Raising a lower bound with cutting planes, one fixed square at a time: 5 electrons in 5 orbitals of ZnSi⁺ at 2.15 Å

ZnSi⁺, with its nuclei 2.15 Å apart along z. We keep 5 electrons in 5 localized ROHF/def2-TZVP orbitals of the doublet, and freeze the other 38. Filled in the mean field: 1 = s(Si), 2 = σ(Zn–Si). Half filled: 3 = πx(Zn–Si). Empty: 4 = py(Si), 5 = σ*(Zn–Si).

Let a_p and b_p remove an up and a down electron from orbital p, and E_pq = a_p†a_q + b_p†b_q. Then H = Σ h_pq E_pq + ½ Σ (pq|rs) (E_pq E_rs − δ_qr E_ps) is defined by these rounded integrals, with h_pq = h_qp and (pq|rs) = (qp|rs) = (rs|pq). Any others are set to zero. That can drop small repulsion integrals. With that and the rounding, this H is only a model of the active space. Energies are in millihartree.
h11 = −1954, h22 = −1909, h33 = −1714, h44 = −1699, h55 = −1466, h12 = −209, h15 = 99, h25 = 177
(11|11) = 423, (11|22) = 274, (11|33) = 343, (11|44) = 377, (11|55) = 321, (22|22) = 400, (22|33) = 305, (22|44) = 283, (22|55) = 324, (33|33) = 352, (33|44) = 323, (33|55) = 303, (44|44) = 387, (44|55) = 305, (55|55) = 317
(12|12) = 18, (13|13) = 60, (14|14) = 80, (15|15) = 49, (23|23) = 31, (24|24) = 13, (25|25) = 60, (34|34) = 19, (35|35) = 17, (45|45) = 17
(11|12) = 12, (11|15) = 17, (11|25) = −73, (22|12) = 36, (22|15) = −57, (22|25) = −10, (33|12) = 31, (33|15) = −27, (33|25) = −49, (44|12) = 26, (44|15) = −12, (44|25) = −64, (55|12) = 23, (55|15) = −23, (55|25) = −39
(12|15) = −23, (12|25) = −18, (13|23) = 23, (13|35) = −13, (14|24) = 15, (14|45) = −11, (23|35) = −10, (24|45) = −12

E₀ is the lowest energy of this finite-basis H for 5 electrons with total spin 1/2. ⟨H⟩ is linear in the moments γ_pq = ⟨E_pq⟩ and Γ(pq|rs) = ⟨E_pq E_rs⟩ − δ_qr γ_ps, the spin-free one- and two-electron reduced density matrices (RDMs). As H is real, we can take the state to be real, with γ_pq = γ_qp and Γ(pq|rs) = Γ(rs|pq) = Γ(qp|sr). Minimizing ⟨H⟩ over all values of the moments that meet a chosen set of necessary conditions is a semidefinite program, and gives a lower bound (the variational 2-RDM method, or bootstrap).

Our operators are the excitations E_pq, the triplet excitations M_pq = √6 b_p†a_q, the singlet pairs S_pq = b_q a_p + b_p a_q, the triplet pairs T_pq = √6 a_q a_p, the hole pairs S† and T†, and c_p = √2 a_p and c†. The square roots only clear fractions. Averaging a state over all directions of its spin leaves γ and Γ unchanged, so we always do so, for trial states too. Then γ and Γ determine the averages of our operators' products, through ⟨a_p†a_q⟩ = γ_pq/2, ⟨a_p†b_r†b_s a_q⟩ = [2Γ(pq|rs) + Γ(ps|rq)]/6 and ⟨a_p†a_r†a_s a_q⟩ = [Γ(pq|rs) − Γ(ps|rq)]/6, and the same with a and b exchanged.

The N-representability conditions that we impose are:
- Sum rules, two for the number of electrons and one for the total spin: Σ γ_pp = 5, Σ_r Γ(pq|rr) = 4γ_pq and Σ Γ(pq|qp) = −4.
- The square O†O has ⟨O†O⟩ ≥ 0 for every real combination O of the operators in a chosen basis, so that their moment matrix ⟨A†B⟩ is positive semidefinite. It has a block for each type of operator, and the constant 1 counts as type E. Complete blocks give the P (S, T), Q (S†, T†) and G (E, M) conditions.

For a cubic operator O, the three-body terms cancel in the anticommutator {O†, O} = O†O + OO†, which we take as its square. So ⟨{O†, O}⟩ ≥ 0 is one more condition on the same moments (Erdahl). Cubic operators in the basis get blocks of their own, with entries ⟨{A†, B}⟩. The blocks Ec and Ma hold the products E_pq c_r (spin 1/2) and M_pq a_r (spin 3/2), and if complete they give the T2 condition. Sc and Ta hold S_pq c_r (spin 1/2) and T_pq a_r (spin 3/2), and give T1. Not all are independent, as S_pq c_r + S_qr c_p + S_rp c_q = 0.

This H is small enough to diagonalize, so we do that first. To make a trial state, we take the main kets of the exact lowest state, and optimize and round their amplitudes. This trial state, which we don't normalize, gives an upper bound. In its kets, pq creates the singlet pair a_p†b_q† + a_q†b_p†, pp creates a_p†b_p†, and a lone p creates a_p†.
ψ = 500|11 22 3⟩ − 75|22 44 3⟩ − 34|11 55 3⟩ − 26|22 55 3⟩ + 12|13 22 5⟩ − 9|12 55 3⟩ − 7|11 44 3⟩ + 6|11 23 5⟩ + 6|44 55 3⟩ + 5|15 22 3⟩ + 4|23 44 1⟩
Its energy is U ≈ −6371.247, and its correlation energy, counted from its first ket, is 19.2. The orbitals hold 1.95, 1.99, 1.00, 0.04 and 0.02 electrons. By the gap we mean U minus the lower bound, and by a gain or loss a rise or fall of the lower bound. We also use E₀ to judge our progress and decide when to stop.

We start with every linear and quadratic operator in the basis. The bound is then −6375.70.

Instead of enlarging the basis, we now add cutting planes: single conditions ⟨{O†, O}⟩ ≥ 0, in which O has up to 6 terms with fixed coefficients. The most violated cut on a few operators is the lowest eigenvector of their moment matrix at the minimizer. We also try 1 − θ times that matrix plus θ times the trial state's, which favours an O that nearly annihilates ψ. The eigenvectors are scaled and rounded to integers.

If the square averages to −v at the minimizer and to s in ψ, then moving the minimizer a fraction v/(v + s) of the way to ψ satisfies the cut. So its gain has the ceiling gap × v/(v + s). At each step we search the cubic operators for small sets that give a violated cut, and shortlist up to ten by cheap estimates that use ψ. We make their cuts for θ = 0, 0.5, 0.8 and 0.95, and discard any that the minimizer satisfies. We try the rest by solving again, and keep the best. Those that we show or work through are picked afterwards: the winner, and a random sample that favours cuts from the same set. Choices are made before rounding, and ties or very near ties are broken arbitrarily. Gains, losses and computed bounds follow from the rounded gaps, so a very small gain or loss shows as zero. Moments, matrix entries, weights and other diagnostics are each rounded from unrounded values, so they can disagree in the last digits, or show as zero when small. Numbers are computed in floating point unless they are called proved. Proved bounds are rounded outwards, and the windows between them come from the printed numbers, as do percentages. By the minimizer we mean the optimal moments, taken near their analytic centre if they aren't unique.

The dual solution is a certificate: it writes ⟨H⟩ as the bound plus nonnegative terms, such as weighted squares. A term's slack is its value in ψ, so the slacks add up to the gap and show where the bound, or ψ, falls short. In a tight certificate, an operator's square can therefore have a large weight only if the operator nearly annihilates ψ. A certificate's split into squares isn't unique, so squares that we quote in different places can come from different splits.

Step 1. The gap is 4.45. We try 25 cuts, and show 9.
Terms with most slack, taking at most one from each block: the square of E13 + 0.45 E23 − 0.33 E35 − 0.17 E53 + … with weight 30 has 1.2; the square of M55 + 0.94 M25 + 0.6 M15 + 0.31 M21 + … with weight 25 has 0.8.
The minimizer has Γ(34|43) = −0.051 (−0.022 in ψ; coefficient 19 in ⟨H⟩, counting every term with this moment) and γ44 = 0.062 (0.045 in ψ). For A = S34c1 and B = S35c4,
⟨{A†, A}⟩ = 4 − 2γ11 − 2γ33 − 2γ44 + Γ(11|33) + Γ(11|44) + 2Γ(33|44) + 2Γ(34|43) = −0.0526
⟨{A†, B}⟩ = γ15 − Γ(13|35) + Γ(14|45) − Γ(15|33) = −0.143, ⟨{B†, B}⟩ = 4 − 2γ33 − 2γ44 − 2γ55 + Γ(33|44) + 2Γ(33|55) + 2Γ(35|53) + Γ(44|55) = 1.97
In ψ, these entries are 0.0072; −0.038, 1.94.
θ | O | ⟨{O†, O}⟩ | in ψ | ceiling | gain
0 | 9A + B | −4.9 | 1.8 | 3.3 | 0.28
0.5 | 13A + B | −11 | 2.2 | 3.7 | 0.30
0.8 | 19A + B | −22 | 3.1 | 3.9 | 0.30
0.95 | 26A + B | −41 | 4.8 | 4.0 | 0.30
0.5 | 14 M12a5 + 13 M11a5 + M31a3 + M32a3 + M51a2 | −14 | 3.6 | 3.5 | 0.78
0.8 | 9 S34c1 − 7 S13c4 + S35c4 | −14 | 1.8 | 3.9 | 0.58
0.5 | 9 S34c1 − 6 S13c4 − S45c3 | −11 | 2.3 | 3.7 | 0.44
0.5 | 8 S13c4 − S35c4 | −3.8 | 1.3 | 3.3 | 0.57
0.8 | 20 S34c1 − S45c3 | −25 | 3.4 | 3.9 | 0.30
We keep the square of 14 M12a5 + 13 M11a5 + M31a3 + M32a3 + M51a2. To see why M12a5 and M51a2 go together, note that M12a5|22 55 3⟩ = M51a2|11 22 3⟩. These kets have amplitudes −26 and 500 in ψ, so they cancel in M12a5 + 0.052 M51a2. Its square averages to 0.0033 in ψ, against 0.019 for M12a5 alone.

Step 2. The gap is 3.67. We try 24 cuts, and show 5.
Slack in each block or other part of the certificate, leaving out any that rounds to zero: E 1.40, M 0.98, S 0.19, S† 0.48, T 0.15, T† 0.08, cuts 0.39.
The minimizer has Γ(22|44) = 0.116 (0.087 in ψ) and Γ(45|54) = −0.010 (0.000 in ψ; coefficient 17 in ⟨H⟩). For A = E45c2 and B = E54c2,
⟨{A†, A}⟩ = 2γ44 − Γ(22|44) + Γ(22|55) + 2Γ(45|54) = −0.009
⟨{A†, B}⟩ = 2Γ(45|45) = 0.043, ⟨{B†, B}⟩ = 2γ55 + Γ(22|44) − Γ(22|55) + 2Γ(45|54) = 0.13
In ψ, these entries are 0.0147; 0.0345, 0.107.
θ | O | ⟨{O†, O}⟩ | in ψ | ceiling | gain
0 | 3A − B | −0.21 | 0.032 | 3.2 | 0.38
0 | 3 M42a5 + M52a4 | −0.32 | 0.049 | 3.2 | 0.44
0.95 | 8 S22c5 − 7 S11c5 − S44c5 | −4.8 | 0.32 | 3.4 | 0.82
0 | 5 S13c4 − 5 S34c1 − S35c4 | −4.2 | 1.4 | 2.75 | 0.32
0.95 | 18 S13c4 − S35c4 | −15 | 2.2 | 3.2 | 0.33
We keep the square of 8 S22c5 − 7 S11c5 − S44c5. Note that (S11c5)†|22 44 3⟩ = (S44c5)†|11 22 3⟩. These kets have amplitudes −75 and 500 in ψ, so they cancel in the adjoint of S11c5 + 0.15 S44c5. Its square averages to 0.035 in ψ, against 0.21 for S11c5 alone.

Step 3. The gap is 2.853. We try 9 cuts, and show 4.
Terms with most slack: the square of E13 + 0.57 E23 − 0.31 E35 − 0.11 E53 + … with weight 25 has 0.6; the square of M25 + 0.48 M15 − 0.43 M11 + 0.23 M55 + … with weight 46 has 0.39.
The minimizer has Γ(34|43) = −0.047 (−0.022 in ψ; coefficient 19 in ⟨H⟩). For A = E43c4 and B = E44c3,
⟨{A†, A}⟩ = 2γ44 + Γ(33|44) + 2Γ(34|43) − Γ(44|44) = 0.007
⟨{A†, B}⟩ = −γ44 − Γ(44|44) = −0.106, ⟨{B†, B}⟩ = 2γ44 + 2Γ(44|44) = 0.212
In ψ, these entries are 0.0445; −0.089, 0.178.
θ | O | ⟨{O†, O}⟩ | in ψ | ceiling | gain
0 | 2A + B | −0.18 | 0 | 2.85 | 0.130
0.8 | 2 E13c1 + E11c3 | −0.14 | 0.017 | 2.54 | 0.175
0.95 | 2 E34c1 + E31c4 | −0.019 | 0.020 | 1.39 | 0.009
0 | S13c4 − S34c1 | −0.16 | 0.026 | 2.45 | 0.265
We keep the square of S13c4 − S34c1. Since S34c1 takes an electron from the nearly empty py(Si), and its adjoint puts an electron into the nearly full s(Si), both nearly annihilate ψ, and its square averages to only 0.0072 there.

Step 4. The gap is 2.588. We try 24 cuts, and show 8.
Slack by part: E 0.81, M 0.66, S 0.05, S† 0.52, T† 0.01, cuts 0.54.
The minimizer has Γ(23|35) = 0.07 (0.02 in ψ; coefficient −20 in ⟨H⟩) and Γ(13|35) = 0.071 (0.038 in ψ; coefficient −26 in ⟨H⟩). For A = M22a5, B = M12a5, C = M21a5 and D = M32a3,
⟨{A†, A}⟩ = 3γ22 − 3Γ(22|22) − Γ(22|55) − 2Γ(25|52) = 0.0012
⟨{A†, B}⟩ = 3γ12 − 3Γ(12|22) − 2Γ(12|55) − Γ(15|52) = −0.0044, ⟨{B†, B}⟩ = 3γ11 − 2Γ(11|22) − 2Γ(11|55) − Γ(12|21) − Γ(15|51) + Γ(22|55) − Γ(25|52) = 0.018
⟨{A†, C}⟩ = −3Γ(12|22) + Γ(12|55) − Γ(15|52) = 0.003, ⟨{B†, C}⟩ = −3Γ(12|12) = −0.044, ⟨{C†, C}⟩ = 3γ22 − 2Γ(11|22) + Γ(11|55) − Γ(12|21) − Γ(15|51) − 2Γ(22|55) − Γ(25|52) = 0.17
⟨{A†, D}⟩ = −2Γ(23|35) − Γ(25|33) = −0.132, ⟨{B†, D}⟩ = −2Γ(13|35) − Γ(15|33) = −0.138, ⟨{C†, D}⟩ = 0, ⟨{D†, D}⟩ = 3γ33 − Γ(22|33) − 2Γ(23|32) − 3Γ(33|33) = 2.95
In ψ, these entries are 0.0031; −0.00428, 0.0191; 0.0045, −0.0328, 0.16; −0.036, −0.073, 0, 3.00.
θ | O | ⟨{O†, O}⟩ | in ψ | ceiling | gain
0 | 10A + 8B + 2C + D | −1.9 | 1.7 | 1.37 | 0.149
0.5 | 16A + 10B + 2C + D | −4.2 | 1.3 | 1.98 | 0.176
0.8 | 25A + 13B + 2C + D | −7.6 | 1.1 | 2.26 | 0.130
0.95 | 34A + 15B + 2C + D | −11 | 1.2 | 2.33 | 0.096
0.95 | 24 E13c1 + 12 E11c3 − E53c1 | −19 | 1.7 | 2.38 | 0.117
0 | 10 E31c4 − E35c4 | −2.8 | 1.3 | 1.77 | 0.093
0.5 | 13 S13c4 − S35c4 | −5.6 | 1.5 | 2.04 | 0.134
0 | 3 S44c1 − S55c1 | −0.24 | 0.059 | 2.08 | 0.107
We keep the square of 16 M22a5 + 10 M12a5 + 2 M21a5 + M32a3. Since M21a5 puts an electron into the nearly full σ(Zn–Si), and its adjoint puts an electron into the nearly full s(Si), both nearly annihilate ψ, and its square averages to only 0.16 there.

Step 5. The gap is 2.412. We try 22 cuts, and show 9.
The minimizer has γ44 = 0.058 (0.045 in ψ) and Γ(11|33) = 1.939 (1.949 in ψ). For A = S13c4, B = S14c3 and C = S35c4,
⟨{A†, A}⟩ = 4 − 2γ11 − 2γ33 − 2γ44 + 2Γ(11|33) + Γ(11|44) + 2Γ(13|31) + Γ(33|44) = −0.02184
⟨{A†, B}⟩ = −2 + γ11 + γ33 + γ44 − Γ(11|33) − Γ(11|44) − Γ(13|31) − Γ(14|41) + Γ(34|43) = 0.02203, ⟨{B†, B}⟩ = 4 − 2γ11 − 2γ33 − 2γ44 + Γ(11|33) + 2Γ(11|44) + 2Γ(14|41) + Γ(33|44) = −0.0008
⟨{A†, C}⟩ = −2γ15 + 2Γ(13|35) + 2Γ(15|33) + Γ(15|44) = 0.1387, ⟨{B†, C}⟩ = γ15 − Γ(13|35) − Γ(14|45) − Γ(15|33) − Γ(15|44) = −0.0696, ⟨{C†, C}⟩ = 4 − 2γ33 − 2γ44 − 2γ55 + Γ(33|44) + 2Γ(33|55) + 2Γ(35|53) + Γ(44|55) = 1.94
In ψ, these entries are 0.0092; −0.0046, 0.0072; 0.077, −0.038, 1.94.
θ | O | ⟨{O†, O}⟩ | in ψ | ceiling | gain
0 | 8A − 5B − C | −4.2 | 1.5 | 1.78 | 0.083
0.5 | 10A − 6B − C | −6.5 | 1.7 | 1.91 | 0.086
0.8 | 13A − 5B − C | −8.9 | 1.9 | 1.99 | 0.086
0.95 | 25A + 15B − C | −0.21 | 3.2 | 0.149 | 0.000
0.5 | 16 E13c1 + 8 E11c3 − E53c1 | −8.0 | 1.2 | 2.10 | 0.101
0.8 | 6 E55c5 − 4 E44c5 − 4 E54c4 − 3 E11c5 + 3 E22c5 | −0.68 | 0.19 | 1.89 | 0.094
0.5 | 13 E31c4 − E35c4 | −4.7 | 1.5 | 1.83 | 0.077
0.5 | 13 S13c4 − S35c4 | −5.4 | 1.5 | 1.89 | 0.103
0.5 | 3 S44c1 − S55c1 | −0.26 | 0.059 | 1.97 | 0.089
We keep the square of 13 S13c4 − S35c4. Note that (S13c4)†|13 22 5⟩ = 2 (S35c4)†|11 22 3⟩ and (S13c4)†|15 22 3⟩ = −(S35c4)†|11 22 3⟩. In ψ, |13 22 5⟩, |15 22 3⟩ and |11 22 3⟩ have amplitudes 12, 5 and 500, so they cancel in the adjoint of S13c4 − 0.038 S35c4. Its square averages to 0.0061 in ψ, against 0.0092 for S13c4 alone.

Step 6. The gap is 2.309. We try 16 cuts, and show 6.
The minimizer has γ44 = 0.055 (0.045 in ψ) and Γ(34|43) = −0.033 (−0.022 in ψ; coefficient 19 in ⟨H⟩). For A = S34c1 and B = S14c3,
⟨{A†, A}⟩ = 4 − 2γ11 − 2γ33 − 2γ44 + Γ(11|33) + Γ(11|44) + 2Γ(33|44) + 2Γ(34|43) = −0.0115
⟨{A†, B}⟩ = −2 + γ11 + γ33 + γ44 − Γ(11|44) + Γ(13|31) − Γ(14|41) − Γ(33|44) − Γ(34|43) = 0.0114, ⟨{B†, B}⟩ = 4 − 2γ11 − 2γ33 − 2γ44 + Γ(11|33) + 2Γ(11|44) + 2Γ(14|41) + Γ(33|44) = 0.001
In ψ, these entries are 0.0072; −0.00263, 0.0072.
θ | O | ⟨{O†, O}⟩ | in ψ | ceiling | gain
0 | 2A − B | −0.091 | 0.047 | 1.52 | 0.053
0.8 | A | −0.012 | 0.0072 | 1.44 | 0.045
0.5 | 16 E13c1 + 8 E11c3 + 4 E12c3 + 3 E13c2 + 3 E23c1 − E53c1 | −3.5 | 1.7 | 1.55 | 0.102
0.8 | 6 E55c5 − 4 E44c5 − 4 E54c4 − 3 E11c5 + 3 E22c5 | −0.68 | 0.19 | 1.80 | 0.142
0.8 | 3 E45c2 − E54c2 | −0.13 | 0.032 | 1.85 | 0.115
0 | 3 S44c1 − S55c1 | −0.27 | 0.059 | 1.89 | 0.170
We keep the square of 3 S44c1 − S55c1.

Step 7. The gap is 2.139. We try 21 cuts, and show 4.
The minimizer has Γ(34|43) = −0.032 (−0.022 in ψ; coefficient 19 in ⟨H⟩) and Γ(44|44) = 0.050 (0.045 in ψ). For A = E43c4 and B = E44c3,
⟨{A†, A}⟩ = 2γ44 + Γ(33|44) + 2Γ(34|43) − Γ(44|44) = 0.0364
⟨{A†, B}⟩ = −γ44 − Γ(44|44) = −0.1022, ⟨{B†, B}⟩ = 2γ44 + 2Γ(44|44) = 0.204
In ψ, these entries are 0.0445; −0.089, 0.178.
θ | O | ⟨{O†, O}⟩ | in ψ | ceiling | gain
0 | 2A + B | −0.059 | 0 | 2.14 | 0.077
0 | 12 E13c1 + 6 E11c3 + 4 E23c1 + 3 E12c3 − E53c1 | −1.6 | 2.0 | 0.95 | 0.068
0.8 | 13 S35c2 − 9 S25c3 − S13c2 | −4.6 | 2.5 | 1.39 | 0.045
0.5 | 9 S34c1 − 6 S13c4 − 3 S23c4 + S35c4 | −3.5 | 1.7 | 1.44 | 0.150
We keep the square of 9 S34c1 − 6 S13c4 − 3 S23c4 + S35c4.

Step 8. The gap is 1.989. We try 26 cuts, and show 9.
Terms with most slack: the square of E23 + 0.91 E13 − 0.52 E35 − 0.12 E53 + … with weight 21 has 0.5; the square of M12a5 + 0.93 M11a5 + 0.07 M31a3 + 0.07 M32a3 + … with weight 15 has 0.27; the square of M25 − 0.71 M55 + 0.65 M11 + 0.47 M21 + … with weight 33 has 0.21.
The minimizer has Γ(13|32) = −0.016 (−0.003 in ψ; coefficient 46 in ⟨H⟩) and γ44 = 0.052 (0.045 in ψ). For A = S13c4, B = S23c4 and C = S35c4,
⟨{A†, A}⟩ = 4 − 2γ11 − 2γ33 − 2γ44 + 2Γ(11|33) + Γ(11|44) + 2Γ(13|31) + Γ(33|44) = 0.0048
⟨{A†, B}⟩ = −2γ12 + 2Γ(12|33) + Γ(12|44) + 2Γ(13|32) = −0.021, ⟨{B†, B}⟩ = 4 − 2γ22 − 2γ33 − 2γ44 + 2Γ(22|33) + Γ(22|44) + 2Γ(23|32) + Γ(33|44) = 0.08
⟨{A†, C}⟩ = −2γ15 + 2Γ(13|35) + 2Γ(15|33) + Γ(15|44) = 0.105, ⟨{B†, C}⟩ = −2γ25 + 2Γ(23|35) + 2Γ(25|33) + Γ(25|44) = 0.13, ⟨{C†, C}⟩ = 4 − 2γ33 − 2γ44 − 2γ55 + Γ(33|44) + 2Γ(33|55) + 2Γ(35|53) + Γ(44|55) = 1.93
In ψ, these entries are 0.0092; −0.004, 0.055; 0.077, 0.05, 1.94.
θ | O | ⟨{O†, O}⟩ | in ψ | ceiling | gain
0 | 11A + 4B − C | −1.4 | 1.5 | 0.96 | 0.111
0.5 | 14A + 4B − C | −2.2 | 1.6 | 1.15 | 0.127
0.8 | 16A + 3B − C | −2.3 | 1.6 | 1.17 | 0.107
0.95 | 18A + 3B − C | −2.6 | 1.9 | 1.15 | 0.092
0.5 | 18 E13c1 + 9 E11c3 + 4 E23c1 + 3 E12c3 + 3 E13c2 − E53c1 | −4.5 | 1.7 | 1.44 | 0.096
0 | 26 M11a5 + 26 M12a5 + 2 M51a2 + M31a3 + M32a3 | −5.8 | 4.2 | 1.15 | 0.061
0 | 9 S13c4 − 5 S14c3 + 4 S23c4 − S35c4 | −1.8 | 1.6 | 1.05 | 0.094
0.5 | 16 S13c4 − 3 S34c2 − S35c4 | −1.2 | 2.0 | 0.75 | 0.055
0.5 | 2 S33c2 − S15c2 | −0.041 | 0.0011 | 1.94 | 0.009
We keep the square of 14 S13c4 + 4 S23c4 − S35c4.

Step 9. The gap is 1.862. We try 19 cuts, and show 6.
The minimizer has Γ(13|53) = 0.0024 (0.0000 in ψ; coefficient −26 in ⟨H⟩). For A = S15c2, B = S25c1 and C = S33c2,
⟨{A†, A}⟩ = 4 − 2γ11 − 2γ22 − 2γ55 + Γ(11|22) + 2Γ(11|55) + 2Γ(15|51) + Γ(22|55) = −0.003
⟨{A†, B}⟩ = −2 + γ11 + γ22 + γ55 − Γ(11|55) + Γ(12|21) − Γ(15|51) − Γ(22|55) − Γ(25|52) = 0.003, ⟨{B†, B}⟩ = 4 − 2γ11 − 2γ22 − 2γ55 + Γ(11|22) + Γ(11|55) + 2Γ(22|55) + 2Γ(25|52) = −0.003
⟨{A†, C}⟩ = 4Γ(13|53) = 0.0096, ⟨{B†, C}⟩ = −2Γ(13|53) = −0.005, ⟨{C†, C}⟩ = 8 − 4γ22 − 8γ33 + 4Γ(22|33) + 4Γ(33|33) = −0.001
In ψ, these entries are 0.001; 0.0004, 0.0019; 0, 0, 0.
θ | O | ⟨{O†, O}⟩ | in ψ | ceiling | gain
0 | A − B − C | −0.042 | 0.0021 | 1.77 | 0.036
0.8 | 2A − 2C − B | −0.13 | 0.004 | 1.81 | 0.024
0.95 | 3C − 2A + B | −0.18 | 0.004 | 1.82 | 0.015
0 | 40 M12a5 + 39 M11a5 + 5 M21a5 + 2 M31a3 + 2 M32a3 + 2 M51a2 | −12 | 15 | 0.83 | 0.044
0 | 40 M11a5 + 32 M12a5 + 2 M31a3 + 2 M51a2 + M32a3 | −8.6 | 10 | 0.86 | 0.029
0.8 | S15c2 − S33c2 | −0.023 | 0.0011 | 1.78 | 0.016
We keep the square of 40 M12a5 + 39 M11a5 + 5 M21a5 + 2 M31a3 + 2 M32a3 + 2 M51a2. Note that M11a5|13 22 5⟩ = −M31a3|11 22 3⟩. These kets have amplitudes 12 and 500 in ψ, so they cancel in M11a5 + 0.024 M31a3. Its square averages to 0.0038 in ψ, against 0.0056 for M11a5 alone.

Step 10. The gap is 1.818. We try 12 cuts, and show 4.
Slack by part: E 0.51, M 0.40, S 0.03, S† 0.18, cuts 0.70.
The minimizer has γ44 = 0.053 (0.045 in ψ) and Γ(13|53) = 0.0021 (0.0000 in ψ; coefficient −26 in ⟨H⟩). For A = S15c4 and B = S33c4,
⟨{A†, A}⟩ = 4 − 2γ11 − 2γ44 − 2γ55 + Γ(11|44) + 2Γ(11|55) + 2Γ(15|51) + Γ(44|55) = −0.004
⟨{A†, B}⟩ = 4Γ(13|53) = 0.0083, ⟨{B†, B}⟩ = 8 − 8γ33 − 4γ44 + 4Γ(33|33) + 4Γ(33|44) = −0.012
In ψ, these entries are 0.000; 0, 0.
θ | O | ⟨{O†, O}⟩ | in ψ | ceiling | gain
0 | A − B | −0.033 | <0.0001 | 1.82 | 0.051
0.8 | 40 E53c5 + 19 E55c3 − E13c5 − E23c5 − E51c3 − E53c1 | −7.9 | 1.4 | 1.54 | 0.006
0.95 | 2 S15c2 − S25c1 | −0.056 | 0.0045 | 1.68 | 0.113
0.8 | S15c2 − S33c2 | −0.027 | 0.0011 | 1.75 | 0.027
We keep the square of 2 S15c2 − S25c1.

Step 11. The gap is 1.705. We try 11 cuts, and show 4.
The minimizer has γ44 = 0.052 (0.045 in ψ) and γ55 = 0.0201 (0.0169 in ψ). For A = S15c4 and B = S25c4,
⟨{A†, A}⟩ = 4 − 2γ11 − 2γ44 − 2γ55 + Γ(11|44) + 2Γ(11|55) + 2Γ(15|51) + Γ(44|55) = −0.007
⟨{A†, B}⟩ = −2γ12 + Γ(12|44) + 2Γ(12|55) + 2Γ(15|52) = −0.005, ⟨{B†, B}⟩ = 4 − 2γ22 − 2γ44 − 2γ55 + Γ(22|44) + 2Γ(22|55) + 2Γ(25|52) + Γ(44|55) = 0.000
In ψ, these entries are 0.00003; 0.0001, 0.0003.
θ | O | ⟨{O†, O}⟩ | in ψ | ceiling | gain
0 | 2A + B | −0.048 | 0.0008 | 1.68 | 0.094
0 | 20 E53c5 + 8 E55c3 − E13c5 − E23c5 − E51c3 − E53c1 | −4.6 | 2.7 | 1.07 | 0.037
0.5 | 2 S15c4 − S33c4 | −0.047 | 0.0001 | 1.70 | 0.037
0 | 2 S33c2 − S33c1 | −0.076 | 0 | 1.71 | 0.019
We keep the square of 2 S15c4 + S25c4.

Steps 12 to 21, showing only what we keep:
step | gap | θ | O | ⟨{O†, O}⟩ | in ψ | ceiling | gain
12 | 1.611 | 0.5 | 28 E53c5 + 12 E55c3 − E13c5 − E23c5 − E51c3 | −8.7 | 2.6 | 1.24 | 0.042
13 | 1.569 | 0.5 | 4 S15c2 − 3 S33c5 − 2 S33c2 + 2 S44c1 − S55c1 | −0.39 | 0.067 | 1.34 | 0.052
14 | 1.517 | 0.8 | 40 M53a5 + M13a5 − M51a3 | −17 | 2.9 | 1.30 | 0.042
15 | 1.475 | 0 | 11 S44c1 − 9 S25c1 + 8 S11c5 − 8 S22c5 − 4 S55c1 + S44c5 | −2.9 | 1.4 | 0.99 | 0.046
16 | 1.429 | 0.8 | 14 S11c4 − 13 S12c4 + 13 S15c4 + S55c4 | −5.2 | 0.17 | 1.38 | 0.047
17 | 1.382 | 0 | 3 S15c2 − 2 S25c1 − 2 S33c2 | −0.18 | 0.012 | 1.30 | 0.020
18 | 1.362 | 0.5 | 40 M12a5 + 14 M11a2 + 5 M21a5 + 2 M51a2 + M32a3 | −6.3 | 2.5 | 0.98 | 0.027
19 | 1.335 | 0.8 | 39 M12a5 + 38 M11a5 + 3 M51a2 + M31a3 + M32a3 | −8.9 | 7.4 | 0.73 | 0.028
20 | 1.307 | 0.5 | 28 E54c1 − 10 E45c1 + E34c3 | −7.6 | 2.0 | 1.03 | 0.021
21 | 1.286 | 0 | 5 S44c1 + 4 S25c1 − 2 S55c1 | −0.19 | 0.25 | 0.56 | 0.010

With 21 cuts, the bound is −6372.523 and the gap is 1.276. We stop here to keep the program small. These are the cuts' weights in the final certificate, and what each is now worth:
step | gain when added | weight now | loss if removed now
1 | 0.78 | 0 | 0.000
2 | 0.82 | 0.13 | 0.090
3 | 0.265 | 0 | 0.000
4 | 0.176 | 0.035 | 0.048
5 | 0.103 | 0 | 0.000
6 | 0.170 | 0 | 0.000
7 | 0.150 | 0.045 | 0.118
8 | 0.127 | 0.10 | 0.182
9 | 0.044 | 0.0076 | 0.048
10 | 0.113 | 3.0 | 0.049
11 | 0.094 | 5.4 | 0.218
12 | 0.042 | 0.017 | 0.111
13 | 0.052 | 0 | 0.000
14 | 0.042 | 0.0056 | 0.053
15 | 0.046 | 0.058 | 0.099
16 | 0.047 | 0.020 | 0.079
17 | 0.020 | 0.28 | 0.033
18 | 0.027 | 0.0076 | 0.035
19 | 0.028 | 0.0071 | 0.044
20 | 0.021 | 0.0039 | 0.013
21 | 0.010 | 0.11 | 0.010
Putting the cuts' terms into the basis instead (37 more operators), so that the solver can choose the coefficients, leaves a gap of 1.003.

Completing every cubic block would leave a gap of 0.321.

The sum-of-squares certificate for the conditions that we chose, rounded to rational numbers and verified in exact arithmetic, proves E₀ ≥ −6372.523.

With the trial state, we have proved −6372.523 ≤ E₀ ≤ −6371.247, a window of 1.276, or 6.6% of ψ's correlation energy. Our earlier diagonalization gave E₀ ≈ −6371.323, so the lower bound is off by 1.200 and the upper by 0.076.